Delsarte–Yudin and Cohn–Woo three-point bounds for 21 particles on the sphere S² with the softened repulsion 1/(r² + 0.2)

N = 21 classical particles lie on the unit sphere in ℝ³, and r is the chord between two. The energy E sums 1/(r² + 0.2) over all 210 pairs, and E₀ is its minimum.

Bounds are rounded outwards (lower ones down, upper ones up). The percentages that pairs and triples leave or close come from the printed bounds.

With t = x·y = 1 − r²/2, a pair has f(t) = 1/(2.2 − 2t). The zonal polynomials of S² are P₁ = t, P₂ = (3t² − 1)/2, P₃ = (5t³ − 3t)/2, P₄ = (35t⁴ − 30t² + 3)/8, P₅ = (63t⁵ − 70t³ + 15t)/8, P₆ = (231t⁶ − 315t⁴ + 105t² − 5)/16, P₇ = (429t⁷ − 693t⁵ + 315t³ − 35t)/16, … By the addition theorem, each structure factor S_k = 1 + (2/21) Σ_pairs P_k(t) is a sum of squares. For h = Σ c_k P_k,
E = 220.5 c₀ − 10.5 h(1) + Σ_pairs (f − h) + 10.5 Σ_(k≥1) c_k S_k,
so E₀ ≥ 220.5 c₀ − 10.5 h(1) if h ≤ f and c₁, c₂, … ≥ 0.

Where should h touch f? The uniform moments are ⟨t^j⟩ = 0, 1/3, 0, 1/5, 0, 1/7, 0, 1/9, … If S₁ to S_m vanished, a particle's 20 partners would have Σ t^j = 21⟨t^j⟩ − 1 = −1, 6, −1, 16/5, −1, 2, −1, 4/3, … up to j = m. Rule m, the Gauss or Radau quadrature for these sums, puts w partners at each root t of a polynomial. As f's derivatives are nonnegative, its Hermite interpolant there is an h ≤ f. Each has c_k ≥ 0, and proves E₀ ≥ 10.5 Σ w f. The last column is the rule's own 1 + Σ w P_(m+1)(t), which no real configuration can make negative. All entries are calculated from the unrounded t and w.
m | polynomial | t (w) | f(t) | lower bound | S_(m+1)
1 | 20t + 1 | −1/20 (20) | 0.4348 | 91.3 | −8.9
2 | (t + 1)(19t − 5) | −1 (4.96), 5/19 (15.04) | 0.2381, 0.5975 | 106.7 | −9.2
3 | 17t² + 2t − 5 | −0.604 (9.84), 0.487 (10.16) | 0.2934, 0.8152 | 117.29 | −5.8
4 | (t + 1)(25t² − 6t − 5) | −1 (2.15), −0.343 (9.99), 0.583 (7.86) | 0.2381, 0.3465, 0.9672 | 121.51 | −5.3
5 | 20t³ + 5t² − 10t − 1 | −0.798 (5.23), −0.097 (8.55), 0.645 (6.21) | 0.2634, 0.4177, 1.099 | 123.693 | −2.9
6 | (t + 1)(105t³ − 5t² − 45t + 1) | −1 (1.09), −0.642 (5.88), 0.022 (7.48), 0.668 (5.55) | 0.2381, 0.2869, 0.4639, 1.157 | 124.289 | −0.82
7 | 175t⁴ + 140t³ − 90t² − 60t + 3 | −0.938 (1.9), −0.580 (5.53), 0.047 (7.13), 0.671 (5.45) | 0.2454, 0.2976, 0.4748, 1.166 | 124.350 | 4.9
At m = 8, the rule has a root outside (−1, 1). Rule 7 has S₉ = 4.2, S₁₀ = −3.0, S₁₁ = 0.75, S₁₂ = 0.45, S₁₃ = 0.55. Imposing S_k ≥ 0 up to k = 24 gives 124.378.

For an explicit h of degree 7, round the nodes to −0.95, −0.95, −0.6, −0.6, 0.05, 0.05, 0.65, 0.65 (doubled where h is tangent). Calculated unrounded and shown to 5 decimals, f's divided differences are
order 0: 0.2439, 0.2439, 0.29412, 0.29412, 0.47619, 0.47619, 1.11111, 1.11111
order 1: 0.11898, 0.14347, 0.17301, 0.28011, 0.45351, 1.0582, 2.46914
order 2: 0.06999, 0.0844, 0.16477, 0.26677, 1.00781, 2.35156
order 3: 0.04117, 0.08038, 0.15693, 0.59283, 2.23958
order 4: 0.03921, 0.07655, 0.34872, 1.3174
order 5: 0.03734, 0.17011, 0.77494
order 6: 0.08298, 0.37802
order 7: 0.1844
h = 0.2439 + 0.11898(t + 0.95) + 0.06999(t + 0.95)² + 0.04117(t + 0.95)²(t + 0.6) + 0.03921(t + 0.95)²(t + 0.6)² + 0.03734(t + 0.95)²(t + 0.6)²(t − 0.05) + 0.08298(t + 0.95)²(t + 0.6)²(t − 0.05)² + 0.1844(t + 0.95)²(t + 0.6)²(t − 0.05)²(t − 0.65)
= 0.45449 + 0.41534t + 0.3602t² + 0.26578t³ + 0.29573t⁴ + 0.52323t⁵ + 0.51632t⁶ + 0.1844t⁷
= 0.70746 + 0.86051 P₁ + 0.65499 P₂ + 0.41709 P₃ + 0.22853 P₄ + 0.10427 P₅ + 0.03576 P₆ + 0.00688 P₇.
Here f − h = (t + 0.95)²(t + 0.6)²(t − 0.05)²(t − 0.65)² f⁽⁸⁾(ξ)/40320 ≥ 0, h(1) = 3.01549 and E₀ ≥ 124.33.

Could real particles follow rule 7? Call its shells A, B, C, D. The polynomials ℓ_a = Σ ℓ_ak P_k that are 1 on shell a and 0 on the others are 0.0488 − 0.3794 P₁ + 0.1621 P₂ − 0.7063 P₃, 0.3664 − 0.149 P₁ + 0.5222 P₂ + 1.4257 P₃, 0.2149 − 0.3255 P₁ − 1.4649 P₂ − 1.0378 P₃, 0.37 + 0.8539 P₁ + 0.7806 P₂ + 0.3184 P₃. Sums of their products would be uniform averages, so a pair in shell c, at t, would carry 21 Σ ℓ_ak ℓ_bk P_k(t)/n_k − ℓ_a(1)δ_bc − ℓ_b(1)δ_ac triangles with the other sides a and b, where n_k = 1, 3, 5, 7 counts harmonics. The table uses the unrounded t and ℓ, and takes each triangle on one of its sides.
ab on c | Gram determinant | count
AA on A | −3.287 | −0.035
AB on A | −2.116 | 0.109
AC on A | −0.678 | −0.235
AD on A | −0.029 | 1.06
BB on A | −1.184 | −0.383
BC on A | −0.167 | 1.611
BD on A | 0.064 | 4.192
CC on A | 0.112 | 5.54
CD on A | −0.391 | 0.21
DD on A | −1.625 | −0.016
BB on B | −0.401 | 0.733
BC on B | 0.356 | 2.358
BD on B | 0.328 | 1.569
CC on B | 0.656 | 1.819
CD on B | 0.174 | 2.396
DD on B | −0.76 | 0.041
CC on C | 0.994 | 1.528
CD on C | 0.548 | 1.71
DD on C | 0.139 | 1.821
DD on D | 0.253 | 2.027
The count is negative for AA on A, AC on A, BB on A and DD on A. The count is positive, although a negative determinant forbids the triangle, for AB on A, AD on A, BC on A, CD on A, BB on B and DD on B.

For three distinct particles x, y, z let u = x·y, v = x·z, p = y·z − uv and q = (1 − u²)(1 − v²). The zonal polynomials of the azimuths about x become Q₀ = 1, Q₁ = p, Q₂ = 2p² − q, Q₃ = 4p³ − 3pq, Q₄ = 8p⁴ − 8p²q + q², Q₅ = 16p⁵ − 20p³q + 5pq², … Averaged over triples, M_k[i, j] = 19⟨u^i v^j Q_k⟩ + ⟨u^(i+j) (1 − u²)^k⟩ is positive semidefinite, by the same addition theorem, and the Gram determinant requires q ≥ p². A semidefinite program adds this up to total degree D, and interval arithmetic verifies its bound.
D | moments | nearest shells t (w) with w > 0.06, uncertified | lower bound | seconds
14 | 146 | …, −0.23 (0.3), −0.05 (4), 0.14 (3.4), 0.66 (3), 0.69 (2.4) | 124.392 | 3.1
16 | 203 | …, −0.08 (3.6), 0.13 (3.8), 0.49 (0.3), 0.66 (3.5), 0.71 (1.6) | 124.449 | 8.3

The best of 1000 numerical descents has, numerically, the point group C2v, 9 kinds of site and the Delaunay coordinations 4 (×1), 5 (×10), 6 (×10), with t from −0.998 to 0.715. Its verified energy gives 124.449 ≤ E₀ ≤ 124.575. Random positions average 159.84, so the correlation energy (the amount that the upper bound saves) is 35.27. Pairs alone leave 0.56% of the correlation energy. Triples close 7.1% of that at D = 14 and 36.0% at D = 16, leaving 0.36%.

At D = 16 the gain over pairs (uncertified) falls to 23% without M₁, 56% without M₂, 56% without M₃, 82% without M₄ and 81% without M₅. It stays above 95% without any one of q ≥ p² and M₀. These tests don't cover the other constraints. S₁ to S₁₀ are 0, 0, 0, 0.00031, 0.00022, 0.015, 0.28, 5.2, 1.4, 0.24 in the relaxed optimum (where 0 means under 10⁻⁴) and 4.2×10⁻⁸, 5.5×10⁻⁶, 0.00012, 0.011, 0.016, 0.0071, 0.59, 4.9, 0.72, 0.86 in the trial. On the trial, the certificate's slack comes from penalized triangles (66%), M₄ (12%) and smaller terms (22%). No pair's slack can exceed the gap, so interval bounds on it show that a ground state has every r ≥ 0.28.